Rydberg blockade on a king's graph with vacancies (13 atoms), at detuning Δ = 3

13 atoms sit on a square grid of spacing 1 (dots are empty):
  1  2  3  4
  .  5  6  .
  .  7  8  9
 10 11 12 13
A radius of 1.6 blockades 28 pairs. No such pair may be doubly excited. In units of half the Rabi frequency, H = −Σ σˣᵢ − Δk on the allowed configurations, where k counts excited atoms and Δ = 3. Bound the lowest energy E₀.

Bounds, including those on Hψ/ψ, ⟨k⟩ and the cliques' levels, are rounded outwards (lower ones down, upper ones up). Widths come from the printed bounds.

Keeping the blockade only inside the cliques {1,2,5}, {3,4,6}, {7,10,11}, {8,9,12,13} enlarges the space, which can only lower the energy. Each clique is then a superatom whose drive grows as √size, with lowest level −(3 + √(9 + 4×4))/2 = −4 and −(3 + √(9 + 4×3))/2 > −3.792, so E₀ ≥ −4 − 3×3.792 = −15.376.

Off-diagonal elements are ≤ 0, so E₀ ≥ min Hψ/ψ for any ψ > 0 (Barta). The N(k) configurations with k excitations leave at most F(k) atoms free to be excited. Take ψ = 1ᵏ. Then Hψ/ψ (last column) is lowest for an excited set that leaves the most free:
k | N | such a set | its free atoms | F | −k − 3k − F ≥
0 | 1 | {} | {1…13} | 13 | −13
1 | 13 | {1} | {3,4,6…13} | 10 | −14
2 | 50 | {1,3} | {7…13} | 7 | −15
3 | 70 | {1,3,10} | {8,9,12,13} | 4 | −16
4 | 32 | {1,3,7,9} | {} | 0 | −16
So this ψ gives E₀ ≥ −16.00. From above, ψ = 1.7ᵏ weights the rows by N×2.89ᵏ ≈ 1, 37.6, 418, 1690, 2232. The unrounded weights give ⟨k⟩ ≥ 3.396, so E₀ ≤ −(3 + 2/1.7)⟨k⟩ ≤ −14.18.

Now let ψ be any function of k. Barta gives E₀ ≥ −15.8 if every ratio r(k) = ψ(k+1)/ψ(k) has F(k)r(k) ≤ 15.8 − 3k − k/r(k−1). Rounding each down:
  r(0) = 15.8/13 → 1.215
  r(1) = (15.8 − 3 − 1/1.215)/10 → 1.197
  r(2) = (15.8 − 6 − 2/1.197)/7 → 1.161
  r(3) = (15.8 − 9 − 3/1.161)/4 → 1.054
and finally 15.8 − 12 − 4/1.054 ≈ 0.0049 ≥ 0. This is a tridiagonal eigenproblem with squared off-diagonals (k+1)F(k) = 13, 20, 21, 16. Rayleigh's upper bound replaces F(k) by its mean (k+1)N(k+1)/N(k), giving 13, 2²×50/13 ≈ 15.4, 3²×70/50 ≈ 12.6, 4²×32/70 ≈ 7.31.

Or each excited atom brings its own factor:
atoms | neighbours | factor | true occupation ≈
1 | 1: {2,5} | 1.56 | 0.56
4 | 4: {3,6} | 1.56 | 0.68
10 | 10: {7,11} | 1.41 | 0.58
13 | 13: {8,9,12} | 1.1 | 0.36
2 | 2: {1,3,5,6} | 1.11 | 0.19
3 | 3: {2,4,5,6} | 1.11 | 0.15
9 | 9: {6,8,12,13} | 1.1 | 0.28
11 | 11: {7,8,10,12} | 1.16 | 0.17
12 | 12: {7,8,9,11,13} | 0.94 | 0.12
5 | 5: {1,2,3,6,7,8} | 1.1 | 0.09
7 | 7: {5,6,8,10,11,12} | 1.14 | 0.10
6 | 6: {2,3,4,5,7,8,9} | 1.1 | 0.03
8 | 8: {5,6,7,9,11,12,13} | 0.93 | 0.07
Of the 166 configurations, none is worse than the first of these three:
  {2,4,7,13} excited, none free: −12 − 1/1.11 − 1/1.56 − 1/1.14 − 1/1.1 ≥ −15.329
  {2,4,7,9} excited, none free: −12 − 1/1.11 − 1/1.56 − 1/1.14 − 1/1.1 ≥ −15.329
  {1,3,7,13} excited, none free: −12 − 1/1.56 − 1/1.11 − 1/1.14 − 1/1.1 ≥ −15.329
So E₀ ≥ −15.329, against −16.00 with one factor.

Barta's and Rayleigh's bounds, each optimized separately, with parameters counted after symmetry and widths relative to the 2.6306 that driving provably gains below −12:
  ψ(k), from the two tridiagonal eigenvalues (4 parameters): [−15.7974, −14.2014], 61%
  a factor per excited atom (13 parameters): [−15.3239, −14.5545], 29%
  × a function of k (16 parameters): [−15.2298, −14.5561], 26%
  × a factor per free atom (25 parameters): [−14.7550, −14.6255], 4.9%
  × pair factors at distance 2 in the blockade graph (50 parameters): [−14.7168, −14.6263], 3.4%
  eigenvector (all 166 configurations): [−14.6307, −14.6306]

Eigenvectors also give E₀ ≥ −13.7936 at Δ = 2.75 and −15.4836 at 3.25. By concavity in Δ, the ground state's ⟨k⟩ lies between 4(14.6306 − 13.7936) = 3.348 and 4(15.4836 − 14.6306) = 3.412. So a measurement finds one of the 32 maximum independent sets with probability ≥ ⟨k⟩ − 3 ≥ 0.348 (numerically 0.51).